A wire network of five cells at flux 1/8 per square

· 1 · · ·
· 2 2 · ·
· 2 2 · ·
3 4 4 4 5
· 4 · · ·

Equal digits mark the unit squares of one cell, and thin wires follow the cells' outlines. With f = 1/8 flux quanta per square, bound the lowest eigenvalue λ of (−i d/ds − a)², where a is the vector potential along a wire and junctions are Kirchhoff. In a superconductor, λ sets the Little–Parks shift of Tc.

Bounds are rounded outwards (lower ones down, upper ones up). Percentages come from the printed bounds.

From the picture's lower left corner, the junctions are at A(1, 4), B(2, 4), C(1, 2), D(3, 2), E(4, 2), F(1, 1), G(4, 1). A ring of length P whose flux is δ from an integer costs at least (2πδ/P)². Share out each wire's kinetic energy among rings:

cells enclosed | wires | P | flux | level | share | share×level ≥
1 | AB AB′ | 4 | 1/8 | π²/256 | 4/5 | 0.0308
2 | AB AC BD CD | 8 | 1/2 | π²/64 | 1/5 | 0.0308
3 | CF CF′ | 4 | 1/8 | π²/256 | 3/5 | 0.0231
4 | CD CF DE EG FG | 10 | 1/2 | π²/100 | 1/10 | 0.0098
5 | EG EG′ | 4 | 1/8 | π²/256 | 3/5 | 0.0231
1, 2 | AB′ AC BD CD | 10 | 5/8 | 9π²/1600 | 1/10 | 0.0055
3, 4 | CD CF′ DE EG FG | 12 | 5/8 | π²/256 | 3/10 | 0.0115
4, 5 | CD CF DE EG′ FG | 12 | 5/8 | π²/256 | 3/10 | 0.0115
1, 2, 3, 4, 5 | AB′ AC BD CF′ DE EG′ FG | 20 | 11/8 | 9π²/6400 | 1/10 | 0.0013

No wire's shares may exceed 1 in all, and each wire collects share×level from every ring through it. The phase θ is for later.

wire | cells beside it | ℓ | θ = 2πf∫x dy | share used | cost per probability
AB | 1, 2 | 1 | 0 | 1 | 0.0308 + 0.0308 = 0.0616
AB′ | 1 | 3 | −π/4 | 1 | 0.0308 + 0.0055 + 0.0013 = 0.0376
AC | 2 | 2 | −π/2 | 2/5 | 0.0308 + 0.0055 + 0.0013 = 0.0376
BD | 2 | 3 | −3π/2 | 2/5 | 0.0308 + 0.0055 + 0.0013 = 0.0376
CD | 2, 4 | 2 | 0 | 1 | 0.0308 + 0.0098 + 0.0055 + 0.0115 + 0.0115 = 0.0691
CF | 3, 4 | 1 | −π/4 | 1 | 0.0231 + 0.0098 + 0.0115 = 0.0444
CF′ | 3 | 3 | 0 | 1 | 0.0231 + 0.0115 + 0.0013 = 0.0359
DE | 4 | 1 | 0 | 4/5 | 0.0098 + 0.0115 + 0.0115 + 0.0013 = 0.0341
EG | 4, 5 | 1 | −π | 1 | 0.0098 + 0.0231 + 0.0115 = 0.0444
EG′ | 5 | 3 | −5π/4 | 1 | 0.0231 + 0.0115 + 0.0013 = 0.0359
FG | 4 | 5 | π/4 | 4/5 | 0.0098 + 0.0115 + 0.0115 + 0.0013 = 0.0341

The cheapest wire bounds the whole, so λ ≥ 0.0341, set by DE and FG. From above, London's trial state has constant modulus. If its phase winds (0, 0, 0, 1, 0) times around the cells, its loop currents 2πj obey Kirchhoff's equations, with lengths as resistances and winding − flux as the source:

4j₁ − j₂ = −1/8
−j₁ + 8j₂ − 2j₄ = −1/2
4j₃ − j₄ = −1/8
−2j₂ − j₃ + 10j₄ − j₅ = 1 − 1/2
−j₄ + 4j₅ = −1/8

Thus j ≈ (−0.04623, −0.05992, −0.02289, 0.03344, −0.02289), and Σj×(right side) ≈ 0.05818. Times 4π², over the total length 25, this gives λ ≤ 0.09188. The windings (0, 1, 0, 0, 0) give the next-lowest value, 0.09755.

Solving on each wire gives an exact count. The levels below k² number Σ⌊kℓ/π⌋ plus the negative pivots of the Hermitian matrix with diagonal Σ cot kℓ and off-diagonals −Σexp(iθ)/sin kℓ.

Here every kℓ is below π, so only the pivots count.

k | pivots, A to G | count
0.2712 | 6.20, 1.76, 5.98, 5.01, 5.36, 0.763, 2.6×10⁻⁵ | 0
0.2713 | 6.20, 1.76, 5.97, 5.01, 5.36, 0.760, −0.0033 | 1

The count gives 0.073549 ≤ λ ≤ 0.073604. The rings reach 46% of that upper bound, and London's exceeds it by 25%.

The three methods at this and other fields:

flux f | rings' bound, best shares | λ | London's bound | windings
1/12 | 0.0266 | 0.0691 to 0.0692 | 0.0721 | (0, 0, 0, 0, 0)
1/8 | 0.0359 | 0.073549 to 0.073604 | 0.0919 | (0, 0, 0, 1, 0)
1/6 | 0.0337 | 0.0665 to 0.0666 | 0.0689 | (0, 1, 0, 1, 0)
1/4 | 0.0282 | 0.0707 to 0.0708 | 0.0784 | (0, 1, 0, 1, 0)
1/3 | 0.0344 | 0.157 to 0.158 | 0.195 | (0, 1, 0, 2, 0)
5/12 | 0.0385 | 0.165 to 0.166 | 0.223 | (0, 2, 0, 2, 0)
1/2 | 0.0562 | 0.160 to 0.161 | 0.300 | (0, 2, 0, 2, 1)